The first gap of the optical superlattice −6 cos 2x − 8 cos 6x − 6 cos 10x

An atom on the infinite line has H = −d²/dx² + V with V = −6 cos 2x − 8 cos 6x − 6 cos 10x, of period π, in recoil units. Bound the gap between bands 1 and 2.

Bounds are rounded outwards (lower ones down, upper ones up). Percentages, and bounds on the gap for this V, come from the printed numbers.

V is even, so by Floquet theory gap n lies between the levels aₙ and bₙ that grow out of cos nx and sin nx. Here they are a₁ and b₁, of antiperiod π. Adding the amplitudes gives V ≥ v = −20.

a₁ is the lowest level among cos x, cos 3x, cos 5x, …, where
V cos x = −3 cos x − 3 cos 3x − 4 cos 5x − 4 cos 7x − 3 cos 9x − 3 cos 11x
V cos 3x = −3 cos x − 4 cos 3x − 3 cos 5x − 3 cos 7x − 4 cos 9x − 3 cos 13x
V cos 5x = −4 cos x − 3 cos 3x − 3 cos 5x − 3 cos 7x − 4 cos 11x − 3 cos 15x
V cos 7x = −4 cos x − 3 cos 3x − 3 cos 5x − 3 cos 9x − 4 cos 13x − 3 cos 17x
Twice the mean of f(H − E)g, for f and g up to cos 7x, is the matrix

  [−2 − E, −3, −4, −4]
  [−3, 5 − E, −3, −3]
  [−4, −3, 22 − E, −3]
  [−4, −3, −3, 49 − E]

At E = −4.52 its pivots in Gaussian elimination (exact in sign) are 2.52, 5.95, 10.0 and −0.732. As one is negative, min–max gives a₁ < −4.52. On the omitted waves H − E ≥ q² + v − E, where q ≥ 9 is the wave number. So the Schur complement is at least the matrix minus Σ uuᵀ/(q² + v − E), with u each wave's column of couplings. For the lower bound take E = −4.97:

omitted | u | denominator
cos 9x | (−3, −4, 0, −3) | 81 − 20 + 4.97 = 65.97
cos 11x | (−3, 0, −4, 0) | 121 − 20 + 4.97 = 105.97
cos 13x | (0, −3, 0, −4) | 169 − 20 + 4.97 = 153.97
cos 15x | (0, 0, −3, 0) | 225 − 20 + 4.97 = 209.97
cos 17x | (0, 0, 0, −3) | 289 − 20 + 4.97 = 273.97

The entries that change are
(1, 1): 2.97 − 9/65.97 − 9/105.97 ≈ 2.748645
(1, 2): −3 − 12/65.97 ≈ −3.181901
(1, 3): −4 − 12/105.97 ≈ −4.113240
(1, 4): −4 − 9/65.97 ≈ −4.136426
(2, 2): 9.97 − 16/65.97 − 9/153.97 ≈ 9.669013
(2, 4): −3 − 12/65.97 − 12/153.97 ≈ −3.259838
(3, 3): 26.97 − 16/105.97 − 9/209.97 ≈ 26.776151
(4, 4): 53.97 − 9/65.97 − 16/153.97 − 9/273.97 ≈ 53.696808

The pivots become 2.75, 5.99, 10.6 and 0.161. As none is negative, a₁ ≥ −4.97.

b₁ is the lowest level among sin x, sin 3x, sin 5x, …, where
V sin x = 3 sin x − 3 sin 3x + 4 sin 5x − 4 sin 7x + 3 sin 9x − 3 sin 11x
V sin 3x = −3 sin x + 4 sin 3x − 3 sin 5x + 3 sin 7x − 4 sin 9x − 3 sin 13x
V sin 5x = 4 sin x − 3 sin 3x + 3 sin 5x − 3 sin 7x − 4 sin 11x − 3 sin 15x
V sin 7x = −4 sin x + 3 sin 3x − 3 sin 5x − 3 sin 9x − 4 sin 13x − 3 sin 17x
Up to sin 7x the matrix is

  [4 − E, −3, 4, −4]
  [−3, 13 − E, −3, 3]
  [4, −3, 28 − E, −3]
  [−4, 3, −3, 49 − E]

At E = 2.56 its pivots are 1.44, 4.19, 7.54 and −0.902. As one is negative, b₁ < 2.56. For the lower bound take E = 2.43:

omitted | u | denominator
sin 9x | (3, −4, 0, −3) | 81 − 20 − 2.43 = 58.57
sin 11x | (−3, 0, −4, 0) | 121 − 20 − 2.43 = 98.57
sin 13x | (0, −3, 0, −4) | 169 − 20 − 2.43 = 146.57
sin 15x | (0, 0, −3, 0) | 225 − 20 − 2.43 = 202.57
sin 17x | (0, 0, 0, −3) | 289 − 20 − 2.43 = 266.57

The entries that change are
(1, 1): 1.57 − 9/58.57 − 9/98.57 ≈ 1.325032
(1, 2): −3 + 12/58.57 ≈ −2.795117
(1, 3): 4 − 12/98.57 ≈ 3.878259
(1, 4): −4 + 9/58.57 ≈ −3.846338
(2, 2): 10.57 − 16/58.57 − 9/146.57 ≈ 10.235418
(2, 4): 3 − 12/58.57 − 12/146.57 ≈ 2.713245
(3, 3): 25.57 − 16/98.57 − 9/202.57 ≈ 25.363250
(4, 4): 46.57 − 9/58.57 − 16/146.57 − 9/266.57 ≈ 46.273413

The pivots become 1.33, 4.34, 7.83 and 0.750. As none is negative, b₁ ≥ 2.43.

So 6.95 ≤ b₁ − a₁ ≤ 7.53. With other numbers of waves in each sector:

waves | a₁ | b₁ | uncertainty/gap | time
1 | [−13, −1] | [−12, 5] | 395% | 2 ms
2 | [−6.3, −3.1] | [0.0, 3.1] | 86% | 2 ms
3 | [−5.3, −3.9] | [2.28, 2.73] | 25% | 2 ms
4 | [−4.97, −4.52] | [2.43, 2.56] | 7.9% | 4 ms
5 | [−4.91, −4.76] | [2.450, 2.514] | 2.9% | 2 ms
6 | [−4.891, −4.869] | [2.4594, 2.4670] | 0.40% | 2 ms
7 | [−4.8887, −4.8846] | [2.4602, 2.4615] | 0.073% | 3 ms
8 | [−4.88840, −4.88756] | [2.46038, 2.46065] | 0.015% | 3 ms
9 | [−4.88836, −4.88820] | [2.460403, 2.460417] | 0.0024% | 2 ms
10 | [−4.888350, −4.888321] | [2.4604035, 2.4604111] | 0.00050% | 4 ms

The gap therefore lies in [7.3487245, 7.3487611]. Against b₁ ≈ 2.4604, the upper bound from four waves, 2.5568, is 0.0964 too high and the lower one, 2.4327, is 0.0277 too low. Using the smallest denominator throughout would leave it 0.0790 too low. Aronszajn's projection of V − v on the same waves leaves it 0.0260 too low.

A band's Wannier function is centred on x = 0 if its two edges have the same parity, and on π/2 otherwise (Kohn, Zak). Certified with up to 24 waves, and rounded outwards:

band | bottom | top | centre
1 | a₀ ≥ −4.907 | a₁ ≤ −4.888 | 0
2 | b₁ ≥ 2.460 | a₂ ≤ 3.726 | π/2
3 | b₂ ≥ 3.835 | a₃ ≤ 5.813 | π/2

Changing one amplitude:

amplitude of cos 10x | a₁ − b₁
6 | [−6.02, −6.01]
0 | [−6.68, −6.67]
−3 | [−7.01, −7.00]
−6 | [−7.35, −7.34]
−12 | [−8.04, −8.03]
−18 | [−8.71, −8.70]